Weighted clusters for the spin-1/2 ring-exchange model on the frustrated bilayer triangular lattice, J = (1, 1, 1), K = 0.2

Spins 1/2 sit on the infinite frustrated bilayer triangular lattice. Its 2D cell has two sites (A1, A2), and A1(1,0) is A1 shifted by (1,0) cells. Each cell's 13 bonds form three symmetry classes:
class 1, J₁ = 1: A1–A1(1,0), A1–A1(0,1), A1–A1(1,−1), A2–A2(1,0), A2–A2(0,1), A2–A2(1,−1) (in a layer, making separate nets)
class 2, J₂ = 1: A1–A2 (rungs, making dimers)
class 3, J₃ = 1: A1–A2(1,0), A1–A2(−1,0), A1–A2(0,1), A1–A2(0,−1), A1–A2(1,−1), A1–A2(−1,1) (diagonals between the layers, making a connected net)
H = Σ J Sᵢ·Sⱼ + K Σ R counts each bond once, with K = 0.2 and ħ = 1. Each cell has a term R on the rings A1–A1(0,1)–A1(0,2)–A2(0,1), A1–A1(1,−1)–A1(2,−2)–A2(1,−1), A1–A1(1,0)–A1(2,0)–A2(1,0), A1–A2(−1,0)–A2–A2(1,0), A1–A2(−1,1)–A2–A2(1,−1) and A1–A2(0,−1)–A2–A2(0,1). It is the cyclic permutation of the four spins plus its inverse. Bound the ground-state energy per site, e.

Bounds are rounded outwards (lower ones down, upper ones up). Unless stated otherwise, gaps and percentages come from the printed numbers.

Let c₁, c₂, c₃ be the means of ⟨S·S⟩ over each class and r that of ⟨R⟩ over the rings. Then e = 3c₁ + 0.5 c₂ + 3c₃ + 0.6 r. One bond has S·S = −3/4, 1/4 at total spin 0, 1, with levels −0.75, 0.25. R lies between −2 and 2. Term by term, e ≥ −(13/2) × 0.75 − 3 × 0.4 = −6.0750.

Any state bounds e from above. These repeat a unit along the given cell vectors, perhaps with commuting or disjoint gates on top, so that interval arithmetic can evaluate them on the infinite lattice.
optimized unit | repeated by | e ≤
six unentangled spins | (1,1) (1,−2) | −0.5583
one 16-site and one 2-site cluster | (3,0) (0,3) | −0.8301
one 16-site and one 2-site cluster joined by four 4-site gates | (3,0) (0,3) | −0.8706

For Anderson's cluster bound, spread one cell's total couplings, 6 for c₁, 1 for c₂, 6 for c₃ and 1.2 for r, over the matching terms in a cluster, to make an operator W. Averaged over its symmetry copies, ⟨W⟩ = 2e in the ground state, so e ≥ λ/2 for its lowest eigenvalue λ. The weights can be tuned, and other terms added with weights that cancel over equivalent places, since neither changes that average. These are six of 50 clusters tried with tuned weights, each the best trade-off of bound and simplicity in its size range, except IV, picked as a weaker contrast:
I, a tetrahedron with two of its 20 neighbours: A1, A2, A2(1,0), A2(0,1), A2(1,−1), A2(−1,1)
II, A1 with seven of its 13 neighbours: A1, A2, A1(1,0), A1(−1,0), A1(0,1), A1(0,−1), A1(1,−1), A1(−1,1)
III, a 6-site simplex with five of its 18 neighbours: A1, A2, A1(1,0), A1(0,1), A2(1,0), A2(0,1), A1(−1,1), A1(1,1), A1(1,−1), A2(1,1), A2(1,−1)
IV, a tetrahedron with eight of its 16 neighbours: A1, A2, A1(1,0), A2(1,0), A1(0,1), A2(0,1), A1(1,−1), A2(1,−1), A1(−1,0), A2(−1,0), A1(2,0), A2(2,0)
V, a 5-site simplex with eight of its 19 neighbours: A1, A2, A1(1,0), A2(1,0), A2(0,1), A1(0,1), A2(1,−1), A2(1,1), A2(−1,1), A2(0,2), A2(−1,2), A1(0,2), A1(−1,2)
VI, a 6-site simplex with ten of its 18 neighbours: A1, A2, A1(1,0), A1(0,1), A2(1,0), A2(0,1), A1(−1,1), A2(−1,1), A1(1,1), A1(1,−1), A2(1,1), A2(1,−1), A1(2,0), A1(2,−1), A2(2,0), A2(2,−1)

The table has certified lower bounds on e, with the number of free weights in brackets. The gap is from a row's best bound to the best trial state's energy, relative to 1.0206, that state's depth below the infinite-temperature energy 0.15.
cluster | sites | bonds by class | equal weights | tuned weights | added pair terms | added four-site terms | gap | seconds
I | 6 | 7+1+4 | −2.3608 | −2.1751 (4) | none free | −2.0006 (10) | 111% | 0.1
II | 8 | 12+1+6 | −1.8289 | −1.7166 (1) | none free | none free | 83% | 0.2
III | 11 | 16+5+16 | −1.6647 | −1.3499 (19) | −1.3426 (26) | not run | 46% | 0.5
IV | 12 | 14+6+14 | −1.7741 | −1.4467 (6) | −1.4053 (8) | −1.2620 (62) | 38% | 3
V | 13 | 20+5+20 | −1.4864 | −1.2374 (25) | −1.2306 (37) | not run | 35% | 3
VI | 16 | 28+8+28 | −1.4742 | −1.1333 (20) | −1.1293 (30) | not run | 25% | 28
On VI, tuned weights close 56% of the gap from −1.4742 and added pair terms 0.66%.

Number the sites of IV from 1 to 12. Each row's terms share its weight evenly.
for | terms | equal weight | mean in a ground state of that W | tuned weight
c₁ | 1–3, 2–4 | 6/7 | 0.108 | 1.561
c₁ | 1–5, 1–7, 2–6, 2–8, 3–5, 3–7, 4–6, 4–8 | 24/7 | −0.255 | 4.174
c₁ | 1–9, 2–10, 3–11, 4–12 | 12/7 | −0.389 | 0.265
c₂ | 1–2, 3–4 | 1/3 | 0.230 | 1.115
c₂ | 5–6, 7–8 | 1/3 | 0.250 | 0.487
c₂ | 9–10, 11–12 | 1/3 | 0.230 | −0.602
c₃ | 1–4, 2–3 | 6/7 | 0.108 | 1.561
c₃ | 1–6, 1–8, 2–5, 2–7, 3–6, 3–8, 4–5, 4–7 | 24/7 | −0.255 | 4.175
c₃ | 1–10, 2–9, 3–12, 4–11 | 12/7 | −0.389 | 0.264
r | 1–3–11–4, 1–10–2–4, 3–2–4–12, 9–1–3–2 | 1.2 | −0.740 | 1.2
Equal weights let c₃ be −0.389 on 1–10 but 0.108 on the equivalent 1–4. Tuning gives these two terms the weights 0.066 and 0.78, and both means become −0.139 in a mixture of the tuned W's lowest states. For total Sᶻ = 0, 1, 2, 3, 4, W's lowest levels are −2.8933, −2.8932, −2.8932, −2.8932, −2.0839, and no other sector goes below the least of them. With these rounded weights, interval Cholesky factorization proves W ≥ −2.8934, so e ≥ −1.4467.

That optimum still tells apart operators that the lattice makes equivalent. Added terms equalize the sets (a) and (b) in turn.
set | added terms | mean just before its turn | weight
(a) | S·S on 5–7, 6–8 | 0.199 | 0.525
(a) | S·S on 5–9, 5–11, 6–10, 6–12, 7–9, 7–11, 8–10, 8–12 | 0.077 | −0.525
(b) | S·S on 5–8, 6–7 | 0.240 | 0.525
(b) | S·S on 5–10, 5–12, 6–9, 6–11, 7–10, 7–12, 8–9, 8–11 | 0.078 | −0.525
The ten earlier weights are now 1.446, 4.835, −0.281, 0.965, 0.525, −0.49, 1.446, 4.835, −0.281, 1.2. With this rounding, W ≥ −2.8111, so e ≥ −1.4056, a gain of 0.0411. With unrounded weights, the two steps bring 29% and 71% of the gain. The table's −1.4053 comes from a separate certificate, with the weights tuned to seven decimals.

The best lower bound is the table's entry for VI with added pair terms, whose certificate isn't printed. So −1.1293 ≤ e ≤ −0.8706, which is 0.3123 to 0.5710 below the unentangled state's −0.5583. Diagonalizing 18 sites with periods (3,0) (0,3) gives an uncertified −1.0465.
uncertified mean | optimum of cluster VI | best trial state | difference × coefficient in e
c₁ | −0.0987 | −0.1012 | −0.0075
c₂ | −0.0970 | −0.0864 | 0.0053
c₃ | −0.0988 | −0.0962 | 0.0078
r | −0.8138 | −0.3922 | 0.2530
The last column adds up to 0.2586, which differs from cluster VI's gap of 0.2587 owing to rounding.

Retuning cluster V, without added terms, at other values of K gives these bounds, beside its uncertified means:
K | e ≥ | c₁ | c₂ | c₃ | r
−0.4 | −2.1546 | −0.12 | 0.21 | −0.12 | 1.27
−0.2 | −1.4171 | −0.14 | 0.22 | −0.14 | 1.15
0 | −0.9426 | −0.18 | 0.25 | −0.18 | 0.27
0.4 | −1.7979 | −0.10 | −0.06 | −0.10 | −0.98
0.6 | −2.3982 | −0.08 | −0.12 | −0.08 | −1.02
1 | −3.6357 | −0.07 | −0.16 | −0.07 | −1.04
Used as a trial state at another K, the original ground state has energy e + (3r)(K − 0.2), which can't be below that row's bound. Since e ≤ −0.8706, K = 1 gives r ≥ (−3.6357 + 0.8706)/2.4 ≥ −1.153 and K = 0 gives r ≤ (−0.9426 + 0.8706)/(−0.6) ≤ 0.120.